How a potential on N3 polarizes the rest of pyrimidinium

Pyrimidinium, C₄H₅N₂⁺, is the planar ring NH–CH–N–CH–CH–CH, numbered 1 to 6 in that order. The ring atoms lie on a circle in the yz plane, with z pointing from its centre to N1 and numbers increasing from +z towards +y, and outside bonds are radial. It has N1–C2 = 1.35, C2–N3 = 1.31, N3–C4 = 1.34, C4–C5 = 1.41, C5–C6 = 1.39, C6–N1 = 1.35, N–H = 1.01 and C–H = 1.09 Å. Ĥ is the Coulomb Hamiltonian of 6 π electrons (36 more are frozen) in 6 orbitals: π₁² π₂² π₃² of Hartree–Fock (RHF) in cc-pVDZ, and the 3 virtual π combinations closest to the STO-3G space. Its rounded integrals define a finite-basis problem, not the continuum one. Energies are in Eh, with totals counted from E(RHF) = −263.070 Eh. The Fock levels are π₁ −0.823 (46% on N1), π₂ −0.659 (41% on N3), π₃ −0.588 (43% on C5), π₄ −0.062 (39% on C4), π₅ −0.004 (32% on C2) and π₆ 0.200 (25% on C4). Percentages are uncertified weights of orbitals on atoms and, below, of vectors in excitations i → a of the RHF determinant (only the largest are listed).

ψ is the lowest of 175 ¹A′ states (in Cs), with energy E₀. Let O_b be the number of π electrons on atom b, in Löwdin-orthogonalized projections of the valence STO-3G functions. Adding −εO_a to Ĥ, where a is N3, changes ⟨O_b⟩ by εR_b to first order. Bound R_b, first when b is C6. Bounds are rounded outwards. Widths are taken from the printed bounds; other table entries, intermediate steps and diagnostics use unrounded values.

As an exception, the self-response's ratio to the uncoupled one comes from the printed numbers. Its range is rounded outwards.

R_b = 2⟨f|K⁻¹|g⟩, where K = Ĥ − E₀, and f and g are the parts of O_aψ and O_bψ orthogonal to ψ. An untimed diagonalization, then verified, supplies ψ and the gap in K ⪰ Δ for each symmetry in which f has a part:
symmetry | states | lowest state | Δ | f consists of | ‖f‖ | ‖g‖ | ⟨f, g⟩
¹A′ | 174 | 54% π₃ → π₄ | 0.245 | 33% π₂ → π₅ and 29% π₂ → π₆ | 0.5999 | 0.6084 | −0.0208

For any x and y, with residuals r = f − Kx and s = g − Ky, J = ⟨f, y⟩ + ⟨x, s⟩ is off by ⟨r|K⁻¹|s⟩. As ‖2K⁻¹ − 1/Δ‖ ≤ 1/Δ, R_b lies in 2J + (⟨r, s⟩ ± ‖r‖‖s‖)/Δ (Barnsley–Robinson). With x = y = 0 this is (−0.02084 ± 0.5999×0.6084)/0.245 ≈ [−1.58, 1.41]. Taking x = f/ω, with f's mean excitation energy ω = 0.547, and y likewise, gives −0.1651 + (−0.005425 ± 0.1362×0.1798)/0.245 ≈ [−0.29, −0.08]. Later rows make J stationary in larger spaces: the span of O_cψ over all atoms c, or excitations of the determinant. Widths are relative to the uncertified R_b = −0.180.
x and y | dimension | ms | 2J | centre shift | ± | R_b | relative width | R_a
x = y = 0 | 0 | 1 | 0 | −0.085 | 1.49 | [−1.58, 1.41] | 1660% | [0.00, 2.94]
x ∝ f, y ∝ g | 1 | 1 | −0.165 | −0.022 | 0.1 | [−0.29, −0.08] | 117% | [1.31, 1.47]
span of all O_cψ | 5 | 2 | −0.168 | −0.028 | 0.092 | [−0.29, −0.10] | 106% | [1.32, 1.47]
singles | 9 | 1 | −0.147 | −0.065 | 0.572 | [−0.79, 0.37] | 644% | [1.16, 2.15]
up to doubles | 54 | 2 | −0.165 | −0.03 | 0.367 | [−0.57, 0.18] | 417% | [1.26, 1.91]
up to triples | 119 | 2 | −0.1775 | −0.0095 | 0.0313 | [−0.219, −0.155] | 36% | [1.377, 1.423]
up to quadruples | 164 | 3 | −0.1803 | 0.0003 | 0.0065 | [−0.187, −0.173] | 7.8% | [1.382, 1.394]
up to quintuples | 173 | 2 | −0.180272 | −0.00006 | 0.00006 | [−0.18040, −0.18027] | 0.072% | [1.38326, 1.38338]

The 5 vectors made from the correlated ψ give an interval 3.9 times narrower than the 54 excitations of the determinant.

For all atoms, beside the uncertified sum over uncoupled RHF orbitals:
b | bonds from N3 | ⟨f, g⟩ | uncoupled | x ∝ f, y ∝ g | span of all O_cψ | up to quintuples | first of all the trial spaces to fix the sign
N3 | 0 | 0.3599 | 1.323 | [1.31, 1.47] | [1.32, 1.47] | [1.38326, 1.38338] | x ∝ f, y ∝ g
C2 | 1 | −0.1842 | −0.634 | [−0.80, −0.60] | [−0.79, −0.61] | [−0.70057, −0.70041] | x ∝ f, y ∝ g
C4 | 1 | −0.1655 | −0.492 | [−0.77, −0.56] | [−0.76, −0.57] | [−0.66432, −0.66404] | x ∝ f, y ∝ g
N1 | 2 | 0.0060 | −0.010 | [0.00, 0.20] | [0.01, 0.20] | [0.10103, 0.10151] | span of all O_cψ
C5 | 2 | 0.0046 | 0.015 | [−0.03, 0.15] | [−0.02, 0.15] | [0.060390, 0.060430] | up to triples
C6 | 3 | −0.0208 | −0.202 | [−0.29, −0.08] | [−0.29, −0.10] | [−0.18040, −0.18027] | x ∝ f, y ∝ g

The signs provably alternate with the number of bonds. The uncoupled estimate has the wrong sign at N1. By the best bounds on R_a, the self-response is 1.04 to 1.05 times the uncoupled one.